Delsarte–Yudin bounds for 102 particles on the sphere S⁵ with the Coulomb repulsion 1/r

N = 102 classical particles lie on the unit sphere in ℝ⁶, and r is the chord between two. The energy E sums 1/r over all 5151 pairs, and E₀ is its minimum.

Bounds are rounded outwards (lower ones down, upper ones up). Gaps come from the printed bounds.

With t = x·y = 1 − r²/2, a pair has f(t) = 1/(2 − 2t)^(1/2). The zonal polynomials of S⁵ are P₁ = t, P₂ = (6t² − 1)/5, P₃ = (8t³ − 3t)/5, P₄ = (80t⁴ − 48t² + 3)/35, P₅ = (24t⁵ − 20t³ + 3t)/7, P₆ = (112t⁶ − 120t⁴ + 30t² − 1)/21, P₇ = (128t⁷ − 168t⁵ + 60t³ − 5t)/15, … By the addition theorem, each structure factor S_k = 1 + (1/51) Σ_pairs P_k(t) is a sum of squares. For h = Σ c_k P_k,
E = 5202 c₀ − 51 h(1) + Σ_pairs (f − h) + 51 Σ_(k≥1) c_k S_k,
so E₀ ≥ 5202 c₀ − 51 h(1) if h ≤ f and c₁, c₂, … ≥ 0.

Where should h touch f? The uniform moments are ⟨t^j⟩ = 0, 1/6, 0, 1/16, 0, 1/32, 0, … If S₁ to S_m vanished, a particle's 101 partners would have Σ t^j = 102⟨t^j⟩ − 1 = −1, 16, −1, 43/8, −1, 35/16, −1, … up to j = m. Rule m, the Gauss or Radau quadrature for these sums, puts w partners at each root t of a polynomial. As f's derivatives are nonnegative, its Hermite interpolant there is an h ≤ f. Each has c_k ≥ 0, and proves E₀ ≥ 51 Σ w f. The last column is the rule's own 1 + Σ w P_(m+1)(t), which no real configuration can make negative. All entries are calculated from the unrounded t and w.
m | polynomial | t (w) | f(t) | lower bound | S_(m+1)
1 | 101t + 1 | −0.010 (101) | 0.7036 | 3624 | −19
2 | (t + 1)(20t − 3) | −1 (14.04), 3/20 (86.96) | 0.5000, 0.7670 | 3759 | −20
3 | 19t² + t − 3 | −0.425 (48.42), 0.372 (52.58) | 0.5924, 0.8922 | 3855.5 | −6.4
4 | (t + 1)(24t² − 4t − 3) | −1 (3.4), −0.280 (56.69), 0.447 (40.91) | 0.5000, 0.6250, 0.9505 | 3876.8 | −6.1
5 | 40t³ + 8t² − 13t − 1 | −0.644 (18.91), −0.075 (52.93), 0.519 (29.17) | 0.5514, 0.6821, 1.020 | 3889.41 | −1.4
6 | (t + 1)(160t³ + 8t² − 48t − 1) | −1 (0.81), −0.563 (23.83), −0.021 (49.65), 0.534 (26.71) | 0.5000, 0.5656, 0.6999, 1.036 | 3891.05 | 0.79
At m = 7, 200t⁴ + 280t³ − 36t² − 84t − 3 has a root outside (−1, 1). Rule 6 has S₈ = 5.1, S₉ = −0.43, S₁₀ = −0.41, S₁₁ = 0.49, S₁₂ = 2.3.

For an explicit h of degree 6, round the nodes to −1, −0.55, −0.55, 0, 0, 0.55, 0.55 (doubled where h is tangent). Calculated unrounded and shown to 6 decimals, f's divided differences are
order 0: 0.5, 0.567962, 0.567962, 0.707107, 0.707107, 1.054093, 1.054093
order 1: 0.151026, 0.183213, 0.252991, 0.353553, 0.630883, 1.171214
order 2: 0.071527, 0.126868, 0.182841, 0.504236, 0.98242
order 3: 0.055341, 0.101769, 0.292177, 0.869424
order 4: 0.046429, 0.173098, 0.52477
order 5: 0.081722, 0.319702
order 6: 0.153535
h = 0.5 + 0.151026(t + 1) + 0.071527(t + 1)(t + 0.55) + 0.055341(t + 1)(t + 0.55)² + 0.046429(t + 1)(t + 0.55)²t + 0.081722(t + 1)(t + 0.55)²t² + 0.153535(t + 1)(t + 0.55)²t²(t − 0.55)
= 0.707107 + 0.353553t + 0.252035t² + 0.195467t³ + 0.256045t⁴ + 0.319702t⁵ + 0.153535t⁶
= 0.769913 + 0.486798 P₁ + 0.386032 P₂ + 0.288679 P₃ + 0.183989 P₄ + 0.093246 P₅ + 0.028788 P₆.
Here f − h = (t + 1)(t + 0.55)²t²(t − 0.55)² f⁽⁷⁾(ξ)/5040 ≥ 0, h(1) = 2.23745 and E₀ ≥ 3890.9.

Rule 6 violates S₉ ≥ 0. Linear programs go further, with h ≤ f proved in interval arithmetic.
degree | k > 6 held at S_k ≈ 0 | nearest shells t (w) with w ≥ 0.01, uncertified | lower bound | next S_k ≤ −0.002 (k ≤ 22) | seconds
9 | 9 | −0.557 (23.96), −0.018 (49.4), 0.534 (26.63) | 3891.08 | S₁₀ = −0.84 | 0.05
10 | 9, 10 | −0.383 (11.35), −0.002 (46.4), 0.536 (26.26) | 3891.20 | S₁₁ = −0.066 | 0.06
11 | 9, 10, 11 | −0.361 (10.86), 0.0003 (45.96), 0.536 (26.23) | 3891.21 | – | 0.06

The best of 1000 numerical descents has, numerically, 20 kinds of site, with t from −0.995 to 0.629. Its verified energy gives 3891.21 ≤ E₀ ≤ 3892.26. Random positions average 3997.5, so the correlation energy (the amount that the upper bound saves) is 105.2. Relative to the correlation energy, the gap is 255% at degree 1, 127% at 2, 35% at 3, 15% at 4, 2.7% at 5, 1.2% at 6, 1.1% at 9, 1.0% at 10 and 1.0% at 11.

Of the remaining gap of 1.05, Σ (f − h) supplies 53.8% (all shares are uncertified, and from unrounded values). Here the trial's pairs are assigned to the relaxed optimum's nearest shell in t:
r | partners, relaxed | partners, trial | share of gap
0.963 | 26.2 | 27.92 | 48.1%
1.414 | 46.0 | 45.75 | 4.4%
1.650 | 10.9 | 7.02 | 0.2%
1.792 | 17.3 | 19.71 | 1.0%
1.998 | 0.69 | 0.61 | 0.1%
The S_k supply 46.2%. Forbidding P_k at degree 11 adds the last column to the relative gap. A 0 means zero within the solvers' tolerance.
k | c_k | relaxed S_k | trial S_k | share of gap | loss
1 | 0.485 | 0 | 3.7×10⁻⁸ | under 0.1% | 872%
2 | 0.381 | 0 | 5.2×10⁻⁵ | 0.1% | 219%
3 | 0.279 | 0 | 0.00039 | 0.5% | 100%
4 | 0.174 | 0 | 0.010 | 8.5% | 30%
5 | 0.0833 | 0 | 0.015 | 6.2% | 11%
6 | 0.0239 | 0 | 0.13 | 14.9% | 1.1%
7 | 0 | 1.1 | 1.4 | 0% | 0
8 | 0 | 4.4 | 3.5 | 0% | 0
9 | 0.00511 | 0 | 0.25 | 6.3% | 0.041%
10 | 0.00588 | 0 | 0.11 | 3.2% | 0.13%
11 | 0.00239 | 0 | 0.55 | 6.5% | 0.0074%

No slack term can exceed the gap, so a ground state has every r ≥ 0.33 (by interval bounds on the last f − h; the trial's least is 0.861) and S₁ ≤ 1.05/(51c₁) ≤ 0.043, or |Σx| ≤ 2.1.